Extinction rate of a population with splitting and coalescence

Each site of an infinite chain is empty (0) or holds a particle (1). Strings of adjacent sites change as follows:
1 → 0 at rate 1
010 → 101 at rate 0.5
11 → 10 and 11 → 01 at rate 0.75 each
Bound the gap α above the empty state: the supremum of the rates at which the mean particle number decays exponentially from every finite start.

Bounds are rounded outwards (lower ones down, upper ones up). Percentages come from the printed bounds.

Let [w] count the occurrences of a pattern w, with * for any site, and let a prime denote the expected rate of change. Empty sites can be eliminated, as in [10] = [1] − [11]. Then
[1]′ = −0.5[1] − 2.5[11] + 0.5[111]
[11]′ = −3.5[11] + [1*1] − 2.5[111] − 0.5[1*11] − 0.5[11*1] + [1111]
[1*1]′ = 0.5[1] − [11] − 3[1*1] + [1**1] − 0.75[1*11] − 0.75[11*1] − [1111] − 0.5[1**11] + 0.5[1*111] − 0.5[11**1] + 0.5[111*1]
[111]′ = −6[111] + 0.5[1*11] + 0.5[11*1] − 2.5[1111] − [11*11] + [11111]

Lower bounds. These equations need not close. It is enough to find a combination F, at least a multiple of the particle number, with F′ ≤ −γF in every finite configuration; then α ≥ γ.
- F = [1] has F′ = −0.5[1] − 2.5[11] + 0.5[111]. On the configurations 1, 11, 101, 111, 1001, 1011, 1101, 1111, −F′/F is 0.50, 1.75, 0.50, 2.00, 0.50, 1.33, 1.33, 2.13. In general −F′ − 0.5F = 2[11] + 0.5[011] ≥ 0, so α ≥ 0.5.
- F = 15[1] − 8[11] − 3[1*1] + 3[111] = 7[1] + 5[01] + 3[001] has F′ = −9[1] − 6.5[11] + [1*1] + 9.5[111] − 3[1**1] + 7.75[1*11] + 7.75[11*1] − 12.5[1111] + 1.5[1**11] − 1.5[1*111] + 1.5[11**1] − 3[11*11] − 1.5[111*1] + 3[11111]. On the configurations 1, 11, 101, 111, 1001, 1011, 1101, 1111, −F′/F is 0.60, 1.11, 0.63, 1.02, 0.70, 0.82, 0.82, 0.96. In general −F′ − 0.6F = 0.8[11] + 1.8[011] + 3.25[0011] + 0.8[0101] + 1.5[1001] + 3.95[1100] + 1.5[00011] + 1.5[01001] ≥ 0, so α ≥ 0.6.

Upper bounds. Ending the process once its particles span more than 3 sites only speeds the decay. The shapes 1, 11, 101, 111 then have the generator G = [[−1.5,0,0.5,0], [3.5,−3.5,0,0], [2,0,−3,0], [0,3.5,2.5,−6]]. The vector f = (3, 4, 3, 4) has −Gf = (3, 3.5, 3, 2.5) ≤ 1.00f, so α ≤ 1.00. Widths 2, 4, 6, 9, 12 with f optimized give 1.51, 0.767, 0.673, 0.6530, 0.65100 (the last in 3 s).

An F with F′ ≥ −γF likewise gives α ≤ γ. Linear programs over the patterns up to each length, verified in integers, give:
length | α ≥ | α ≤ | seconds
1 | 0.500 | 2.50 | 0.2
2 | 0.500 | 1.07 | 0.2
3 | 0.616 | 0.827 | 0.2
4 | 0.635 | 0.716 | 0.3
5 | 0.6477 | 0.677 | 0.3
6 | 0.65033 | 0.662 | 0.7
8 | 0.65076 | 0.6530 | 21

So 0.65076 ≤ α ≤ 0.65100, a width of 0.037% of the upper bound. Counts of single sites reach 77% of the upper bound.